Ground-state bootstrap of an anharmonic well in a magnetic field

A spinless particle of unit mass and charge moves in ℝ², with ħ = 1, in a uniform field B = 0.5 across the plane. H = ½(p − A)² + V, with A = ½B(−y, x) and
  V = 2x² + 0.5x⁴ − y² + 0.5y⁴ − x²y² + 0.5y.
Bound the ground energy E₀ on both sides.

Bounds, including those on V and trial energies, are rounded outwards (lower ones down, upper ones up). Widths, growth factors and percentages come from the printed numbers, and keep two significant digits.

Expanded,
  H = 0.5p_x² + 0.5p_y² − 0.25xp_y + 0.25yp_x + 0.5x⁴ − x²y² + 0.5y⁴ + 2.03125x² − 0.96875y² + 0.5y.
Means are averaged over the symmetry x → −x with complex conjugation. The equations of motion are
  i[H, x] = p_x + 0.25y
  i[H, y] = p_y − 0.25x
  i[H, p_x] = 0.25p_y − 2x³ + 2xy² − 4.0625x
  i[H, p_y] = −0.25p_x + 2x²y − 2y³ + 1.9375y − 0.5
and stationarity gives
  O = x: ⟨p_x⟩ + 0.25⟨y⟩ = 0
  O = p_y: (−4⟨p_x⟩ + 32⟨x²y⟩ − 32⟨y³⟩ + 31⟨y⟩ − 8)/16 = 0
  O = xy: ⟨xp_y⟩ + ⟨yp_x⟩ − 0.25⟨x²⟩ + 0.25⟨y²⟩ = 0
  O = xp_x: (16⟨p_x²⟩ + 4⟨xp_y⟩ + 4⟨yp_x⟩ − 32⟨x⁴⟩ + 32⟨x²y²⟩ − 65⟨x²⟩)/16 = 0
  O = yp_y: (16⟨p_y²⟩ − 4⟨xp_y⟩ − 4⟨yp_x⟩ + 32⟨x²y²⟩ − 32⟨y⁴⟩ + 31⟨y²⟩ − 8⟨y⟩)/16 = 0
No operator lowers the ground energy, so ⟨O†[H, O]⟩ ≥ 0:
  O = x − iy: −⟨xp_y⟩ + ⟨yp_x⟩ + 0.25⟨x²⟩ + 0.25⟨y²⟩ + 1 ≥ 0
  O = p_x + ip_y: (−4⟨p_x²⟩ − 4⟨p_y²⟩ + 32⟨x³p_y⟩ + 32⟨x²yp_x⟩ − 32⟨xy²p_y⟩ − 32⟨y³p_x⟩ + 65⟨xp_y⟩ + 31⟨yp_x⟩ − 8⟨p_x⟩ + 32⟨x²⟩ + 32⟨y²⟩ + 17)/16 ≥ 0
  O = p_x − ip_y: (4⟨p_x²⟩ + 4⟨p_y²⟩ − 32⟨x³p_y⟩ − 32⟨x²yp_x⟩ + 32⟨xy²p_y⟩ + 32⟨y³p_x⟩ − 65⟨xp_y⟩ − 31⟨yp_x⟩ + 8⟨p_x⟩ + 32⟨x²⟩ + 32⟨y²⟩ + 17)/16 ≥ 0
  O = p_x − ix: (−32⟨p_x²⟩ + 8⟨xp_y⟩ − 8⟨yp_x⟩ − 64⟨x⁴⟩ + 64⟨x²y²⟩ − 34⟨x²⟩ − 32⟨y²⟩ + 81)/32 ≥ 0
  O = p_y − iy: (−32⟨p_y²⟩ + 8⟨xp_y⟩ − 8⟨yp_x⟩ + 64⟨x²y²⟩ − 64⟨y⁴⟩ − 32⟨x²⟩ + 158⟨y²⟩ − 16⟨y⟩ − 15)/32 ≥ 0
Products of x and p are Weyl-ordered.

The lowest Landau level and V ≥ −1.029, which a sum of squares proves, give E₀ ≥ −0.779. With mixed moments, H equals 0.27 + v†Gv, where the positive pivots of G's Gaussian elimination show that it is a sum of squares:
  v = (ip_y, p_x, x² − y², y, ix, 1), G = [0.5, 0.138, 0.245, 0.157, −0.125, 0.269; 0.138, 0.5, 0, 0.125, −0.692, 0; 0.245, 0, 0.5, 0, 0.035, 0.524; 0.157, 0.125, 0, 0.07925, −0.156, 0.005; −0.125, −0.692, 0.035, −0.156, 0.98325, 0.038; 0.269, 0, 0.524, 0.005, 0.038, 0.579], pivots ≈ 0.50, 0.46, 0.37, 0.0041, 0.016, 0.029
So E₀ ≥ 0.27.

By themselves, squares O†O with O above weight 2 add nothing, since their leading terms can't cancel. They count in the rows that impose both ⟨O†O⟩ ≥ 0 and ⟨O†[H, O]⟩ ≥ 0. The weights are 1 for x and y and 2 for each momentum. The table has the least and greatest ⟨H⟩ that the constraints allow, for all O up to a weight, from exactly checked semidefinite duals. The width between them is relative to E₀ − min V ≈ 1.79.

constraints | free moments | lower | upper | width | seconds
squares only | 16 | 0.31 | none | — | 0.08
both, weight 2 | 12 | 0.31 | 2.83 | 1.4 | 0.1
both, weight 3 | 26 | 0.732 | 1.01 | 0.16 | 0.2
both, weight 4 | 42 | 0.76167 | 0.791 | 0.016 | 0.7
both, weight 5 | 69 | 0.7622671 | 0.76249 | 1.2×10⁻⁴ | 5
both, weight 6 | 98 | 0.76227200 | 0.76227262 | 3.5×10⁻⁷ | 24

A trial state with 46 oscillator states a mode gives E₀ ≤ 0.76227211. With constraints left out at weight 4, each bound's distance from the opposite end of the best interval, [0.76227200, 0.76227211], grows by the factor in brackets:

restriction | lower | upper
momenta appear in no product | 0.694 (×110) | 1.87 (×39)
no product of two momenta | 0.7602 (×3.4) | 0.822 (×2.1)
no O above weight 2 mixes variables | 0.693 (×120) | 1.12 (×12)
⟨O†[H, O]⟩ ≥ 0 only to weight 3, stationarity kept | 0.742 (×34) | 1.00 (×8.3)
⟨O†O⟩ only to weight 3 | 0.751 (×19) | 0.94 (×6.2)

With ⟨H⟩ at most the trial state's energy, the constraints bound other means, beside uncertified values.

mean of | certified at weight 4 | an optimum with squares only
L = xp_y − yp_x | [0.1810, 0.1855] | 0.16
x² + y² | [1.326, 1.340] | 1.74
y | [−0.806, −0.791] | −0.089
x² − y² | [−0.771, −0.759] | −1.04
(x² + y²)² | [2.927, 2.965] | not fixed

The trial states (x + iy)ᵐ exp(−(x² + y²)/4v) have energies
  m = 0: 0.25/v + 1.0625v + 2v² ≤ 1.327 at v = 0.33
  m = 1: 0.5/v − 0.25 + 2.125v + 6v² ≤ 2.595 at v = 0.3
At B = 0, weight 4 and a trial state put the ground energy in [0.74281, 0.74344], so the diamagnetic shift is in [0.018832, 0.019463]. Keeping the zero-field state adds B²⟨x² + y²⟩/8 ≈ 0.0416, which is 110% above the shift's upper bound. In other fields, at weight 4:

B | E₀ | ⟨xp_y − yp_x⟩
0.25 | [0.747, 0.778] | [0.0897, 0.0983]
0.75 | [0.784, 0.814] | [0.274, 0.297]
1 | [0.816, 0.845] | [0.372, 0.400]